Two-mode Rabi model: lowest level of a sector

A doublet (σz = ±1, σ₊ = σ₋† = |↑⟩⟨↓|) couples to untruncated oscillators a and b. In units of a's quantum,
H = a†a + b†b + 0.5σz + 0.4(ab + a†b†)(σ₊ + σ₋).
Enclose the lowest energy E among the states that H connects to |1,0,↓⟩ (one quantum in a, none in b).

Bounds are rounded outwards (lower ones down, upper ones up). Gaps, misses and percentage errors come from the printed numbers.

abσ₊ annihilates |1,0,↓⟩, and a†b†σ₊ and a†b†σ₋ alternately generate |1,0,↓⟩, |2,1,↑⟩, |3,2,↓⟩, |4,3,↑⟩, |5,4,↓⟩, …. In this chain d(n) = ⟨n|H|n⟩ and β(n) = ⟨n−1|H|n⟩², counting sites from 0.
|2j+1,2j,↓⟩: d(2j) = (2j+1) + 2j − 0.5 = 4j + 0.5, β(2j) = 0.16(2j+1)(2j).
|2j+2,2j+1,↑⟩: d(2j+1) = (2j+2) + (2j+1) + 0.5 = 4j + 3.5, β(2j+1) = 0.16(2j+2)(2j+1).
Thus d = 0.5, 3.5, 4.5, 7.5, 8.5, 11.5, 12.5, 15.5, … and β = 0, 0.32, 0.96, 1.92, 3.2, 4.8, 6.72, 8.96, ….

For any weight q > 0, a link can lower the energy by at most qψ(n)² + (β/q)ψ(n−1)², by a completed square. So H ≥ diag R, with R(n) = d(n) − q(n) − β(n+1)/q(n+1) and q(0) = 0. The weights q(2j) = 2j+1 and q(2j+1) = 1.25(2j+2) give, for n ≥ 1,
R(2j) = 4j + 0.5 − (2j+1) − 0.128(2j+1) = 1.744j − 0.628,
R(2j+1) = 4j + 3.5 − 1.25(2j+2) − 0.16(2j+2) = 1.18j + 0.68.
So R = 0.372, 0.68, 1.116, 1.86, 2.86, … and E ≥ R(0) = 0.372.

Now keep sites 0 to 3 exact. For the tail, q(2j) = 1.25(2j+1) and q(2j+1) = 1.6(2j+2) give, for n ≥ 1,
R(2j) = 4j + 0.5 − 1.25(2j+1) − 0.1(2j+1) = 1.3j − 0.85,
R(2j+1) = 4j + 3.5 − 1.6(2j+2) − 0.128(2j+2) = 0.544j + 0.044.
Beyond site 3, R(n) ≥ R(5) = 1.132 ≥ x = 0.388, so there the pivots of H − x, eliminated inwards by p(n) = d(n) − x − β(n+1)/p(n+1), are at least q(n). From q(4) = 6.25, rounding down:
p(3): 7.112 − 3.2/6.25 → 6.6
p(2): 4.112 − 1.92/6.6 → 3.821
p(1): 3.112 − 0.96/3.821 → 2.8607
p(0): 0.112 − 0.32/2.8607 → 0.0001
All are positive, so E ≥ 0.388. The state ψ = (100, −20, 5, −1) has Σψ² = 10426 and Σdψ² = 5000 + 1400 + 112.5 + 7.5 = 6520, and the links subtract 2(2000√0.32 + 100√0.96 + 5√1.92) ≥ 2472.5, so ⟨H⟩ ≤ (6520 − 2472.5)/10426 ≤ 0.3883.

The coupling lowers the level by S = d(0) − E ≈ 0.112. Each row is a separate certificate, whose pivots keep more digits than the worked ones.
last site kept | lower (pivots) | upper (chain cut there) | gap/S | time
1 | 0.3879 | 0.3969 | 0.080 | 3 ms
2 | 0.38811 | 0.38880 | 0.0062 | 4 ms
3 | 0.388136 | 0.388188 | 4.6e-4 | 4 ms
4 | 0.3881458 | 0.3881486 | 2.5e-5 | 4 ms
5 | 0.38814606 | 0.38814626 | 1.8e-6 | 4 ms
6 | 0.3881461121 | 0.3881461207 | 7.7e-8 | 4 ms

The bound 0.372 misses by 14% of S, of which 84% is ⟨R⟩ − R(0) and 16% the dropped squares. Uncertified, ⟨a†a⟩ ≈ 1.04, ⟨b†b⟩ ≈ 0.0428 and ⟨σz⟩ ≈ −0.925.

Second-order perturbation theory about site 0 gives 0.5 − 0.32/3 ≈ 0.39333, which is too high by 4.6% of S. Fourth order adds (0.32/3²)(0.32/3 − 0.96/4) ≈ −0.00474, and the sum, 0.38859, is too high by 0.40% of S. Without the odd links (rotating-wave approximation) the lowest level is the unpaired |1,0,↓⟩, at 0.5, which is too high by 100% of S.

With the couplings scaled by λ, new round weights, and the miss and S taken from each row's upper bound:
λ | bound from the least R | E | its miss/S
0.25 | 0.49200 | [0.49331, 0.49332] | 20%
0.5 | 0.46800 | [0.47303, 0.47304] | 19%
1.5 | 0.2120 | [0.2300, 0.2301] | 6.7%
2 | −0.1400 | [−0.0486, −0.0485] | 17%